Stability against breakup of charges (−2, −2, +3, +3) of masses (1.5, 1.5, 1, 1)

Four point charges move in continuous three-dimensional space, with H = Σ pᵢ²/2mᵢ + Σᵢ<ⱼ qᵢqⱼ/rᵢⱼ and ħ = 1. Particles 1 to 4 have charges −2, −2, +3, +3 and masses 1.5, 1.5, 1, 1. E is the bottom of the spectrum, at zero total momentum, with identical particles symmetric in space. Labels such as 13 name groups of particles. Is there a bound state, and by how much?

All bounds are rounded outwards (lower ones down, upper ones up). Percentages come from the printed numbers and, except the first trial function's, are rounded down.

By the HVZ theorem the continuum starts at the lowest breakup into two fragments. A trial energy proves binding only against lower bounds on those. A fragment with no attraction counts as 0, and a pair with attraction −g/r and ν = 1/mᵢ + 1/mⱼ has −g²/(2ν). Triples are bounded below by a verified local energy (Barta) or by their pairs. Upper bounds come from Gaussians or from their own breakups. Rounded outwards:
13, 14, 23, 24: g = 6, ν = 5/3, energy −10.8
123, 124: [−14.2964, −14.2578], at least 32% below its pair 13
134, 234: [−10.8140, −10.8000], not shown to be below its pair 13

The breakups, up to symmetry, are:
fragments | their charges | energy
13 + 24 | +1, +1 | −21.6
123 + 4 | −1, +3 | [−14.2964, −14.2578]
134 + 2 | +4, −2 | [−10.8140, −10.8000]
12 + 34 | −4, +6 | 0
The lowest is 13 + 24.

A first trial function is exp(−Σ aᵢⱼrᵢⱼ²), with a₁₃ = a₁₄ = a₂₃ = a₂₄ = 1.4 and the rest zero. Its kinetic energy is (3/2)Σaν ≈ (3/2)(4 × 1.4 × 5/3) ≈ 14.00. Each ⟨1/r⟩ is √(8/(πΩ)), where Ω is the pair's resistance in a network of conductances aᵢⱼ: Ω₁₂ = 0.7143, Ω₁₃ = Ω₁₄ = Ω₂₃ = Ω₂₄ = 0.5357, Ω₃₄ = 0.7143. The potential energy is 4 × 1.888 − 24 × 2.180 + 9 × 1.888 ≈ −27.78. The total, about −13.78, is 36% short of −21.6000.

Sums of such Gaussians, symmetrized and with every aᵢⱼ locally optimized as a random search adds terms, under a growing cap on their widths, give in ball arithmetic the upper bounds U. Margins are relative, and rounded down.
Gaussians | U | margin below −21.6000 | seconds
1 | −19.22 | −11.1% | 0.04
3 | −21.14 | −2.13% | 0.1
8 | −21.38 | −1.02% | 0.4
20 | −21.4103 | −0.879% | 0.9
60 | −21.5234 | −0.355% | 2.6
200 | −21.5781 | −0.102% | 13

The best U stays 0.022 above the fragments' upper bound, with ⟨r₃₄⟩ = 53 in the last trial state. So no binding is found, though these bounds don't exclude it. A separate splitting of H into triples gives E ≥ −24.440, so the binding energy is at most 2.84.